The fourth heavy-hole miniband of a GaAs/AlGaAs superlattice with ten layers in 17.2 nm

At zero in-plane momentum, a heavy hole's envelope u(z) has H = −(d/dz) p (d/dz) + V, with p = (38.1/m) meV nm² for a relative mass m. These model layers repeat without end:

layer | material | d (nm) | V (meV) | m
1 | Al0.3Ga0.7As | 1.2 | 150 | 0.38
2 | GaAs | 2 | 0 | 0.35
3 | Al0.3Ga0.7As | 1.5 | 150 | 0.38
4 | GaAs | 2.5 | 0 | 0.35
5 | Al0.3Ga0.7As | 0.8 | 150 | 0.38
6 | GaAs | 2 | 0 | 0.35
7 | Al0.3Ga0.7As | 0.5 | 150 | 0.38
8 | GaAs | 3 | 0 | 0.35
9 | Al0.3Ga0.7As | 1.2 | 150 | 0.38
10 | GaAs | 2.5 | 0 | 0.35

Enclose miniband 4 for all Bloch vectors, in meV.

All bounds are rounded outwards (lower ones down, upper ones up). Widths, gaps and percentages come from the printed bounds.

A free (Neumann) cut lets u jump, so it can only lower the levels. A hard (Dirichlet) one forces u = 0, and can only raise them. Neither leaves any dependence on the Bloch vector. Cutting all ten interfaces leaves boxes with levels V + p(jπ/d)², from j = 0 if free and j = 1 if hard. Here p ≈ 100.26, 108.86, 100.26, 108.86, 100.26, 108.86, 100.26, 108.86, 100.26, 108.86 and pπ²/d² ≈ 687.2, 268.6, 439.8, 171.9, 1546, 268.6, 3958, 119.4, 687.2, 171.9. Rounded outwards, the free levels start 0, 0, 0, 0, 0 and the hard ones 120, 172, 172, 269, 269.

Cutting through the middles of layers 1, 3, 5, 7 and 9 leaves five wells.

between layers | lowest free levels ≥ | lowest hard levels ≤
1 and 3 | 49.5 | 104.7, 413.7
3 and 5 | 36.3, 161.2 | 85.4, 339.1
5 and 7 | 32.3, 219.8 | 151.4
7 and 9 | 24.7, 130.1 | 73.7, 294.6
9 and 1 | 38.3, 161.0 | 82.4, 328.7

Sorted, these put miniband 4 in [38.3, 104.7] and miniband 5 above 49.5, which doesn't separate them.

Each level is certified by a count. A layer's solution with end values u and w gives ⟨H − E⟩ = a(u² + w²) − 2buw, where q = √(|E − V|/p), a = pq cot qd and b = pq/sin qd (hyperbolic if E < V). Adding these forms gives an exact Schur complement, a cyclic matrix in which neighbouring interfaces couple by −b (the last by +b if u is antiperiodic). So the levels below E number Σ ⌊qd/π⌋, over layers with E > V, plus that matrix's negative pivots (Wittrick–Williams).

By Floquet theory the bottom of miniband 4 is the fourth antiperiodic level. At E = 73.6, with p and q unrounded in the later columns:

layer | E − V | q | qd | a | b
1 | −76.4 | 0.8729 | 1.048 | 112.0877 | 70.0253
2 | 73.6 | 0.8223 | 1.645 | −6.6114 | 89.7530
3 | −76.4 | 0.8729 | 1.309 | 101.2846 | 50.9752
4 | 73.6 | 0.8223 | 2.056 | −47.1537 | 101.1700
5 | −76.4 | 0.8729 | 0.698 | 145.0692 | 115.6935
6 | 73.6 | 0.8223 | 1.645 | −6.6114 | 89.7530
7 | −76.4 | 0.8729 | 0.436 | 213.1008 | 194.2984
8 | 73.6 | 0.8223 | 2.467 | −111.8716 | 143.2730
9 | −76.4 | 0.8729 | 1.048 | 112.0877 | 70.0253
10 | 73.6 | 0.8223 | 2.056 | −47.1537 | 101.1700

From the interface before layer 1, the diagonal is 64.9340, 105.4763, 94.6732, 54.1309, 97.9155, 138.4578, 206.4894, 101.2292, 0.2161, 64.9340 and the corner entry 101.1700. These rounded entries have pivots 64.9, 30.0, −174, 69.0, −50.3, 404, 187, −101, 203, 0.17, of the same signs as the exact ones, so the count is 0 + 3 = 3 and the bottom is above 73.6.

The top of miniband 4 is the fourth periodic level. At E = 81.8:

layer | E − V | q | qd | a | b
1 | −68.2 | 0.8247 | 0.990 | 109.20 | 71.33
2 | 81.8 | 0.8669 | 1.734 | −15.51 | 95.63
3 | −68.2 | 0.8247 | 1.237 | 97.90 | 52.41
4 | 81.8 | 0.8669 | 2.167 | −64.05 | 114.05
5 | −68.2 | 0.8247 | 0.660 | 143.01 | 116.68
6 | 81.8 | 0.8669 | 1.734 | −15.51 | 95.63
7 | −68.2 | 0.8247 | 0.412 | 211.77 | 194.95
8 | 81.8 | 0.8669 | 2.601 | −157.06 | 183.23
9 | −68.2 | 0.8247 | 0.990 | 109.20 | 71.33
10 | 81.8 | 0.8669 | 2.167 | −64.05 | 114.05

From the interface before layer 1, the diagonal is 45.15, 93.69, 82.39, 33.85, 78.96, 127.50, 196.26, 54.71, −47.86, 45.15 and the corner entry −114.05. These rounded entries have pivots 45.2, −19.0, 564, 29.0, −370, 164, 141, −216, 108, −0.83, of the same signs as the exact ones, so the count is 0 + 4 = 4 and the top is below 81.8.

Bisecting on the same count gives the levels for each choice of cut:

cut at | bottom ≥ | top ≤ | excess over the last row's width | time
every interface | 0 | 269 | 3197% | –
every barrier | 38.3 | 104.7 | 714% | 0.8 s
middle of layer 1 only | 61.9 | 84.5 | 177% | 0.1 s on average
middle of layer 2 only | 71.6 | 91.4 | 143% | –
middle of layer 3 only | 69.4 | 87.3 | 119% | –
middle of layer 4 only | 58.3 | 84.5 | 221% | –
middle of layer 5 only | 67.8 | 86.7 | 132% | –
middle of layer 6 only | 73.50 | 82.06 | 4.9% | –
middle of layer 7 only | 65.0 | 82.3 | 112% | –
middle of layer 8 only | 59.7 | 85.4 | 215% | –
middle of layer 9 only | 73.5 | 83.9 | 27% | –
middle of layer 10 only | 60.8 | 91.4 | 275% | –
no cut | 73.60 | 81.76 | – | 0.1 s

The free cut in layer 1 loses about 12 at the bottom. Adding γu² just after it and subtracting γu² just before it changes nothing in the uncut crystal, but makes the bound 71.38 at γ = 97, 73.60 at γ = 190 and 71.25 at γ = 390 meV nm. These γ are chosen from the uncut crystal's edge state, as about half, once and twice its p(du/dz)/u ≈ 194 there.

With no cut, the bottom is also at most 73.61 and the top at least 81.75, so the width lies in [8.14, 8.16]. Miniband 3 ends in [58.11, 58.12], so the gap below lies in [15.48, 15.50]. Miniband 5 starts in [91.82, 91.83], so the gap above lies in [10.06, 10.08].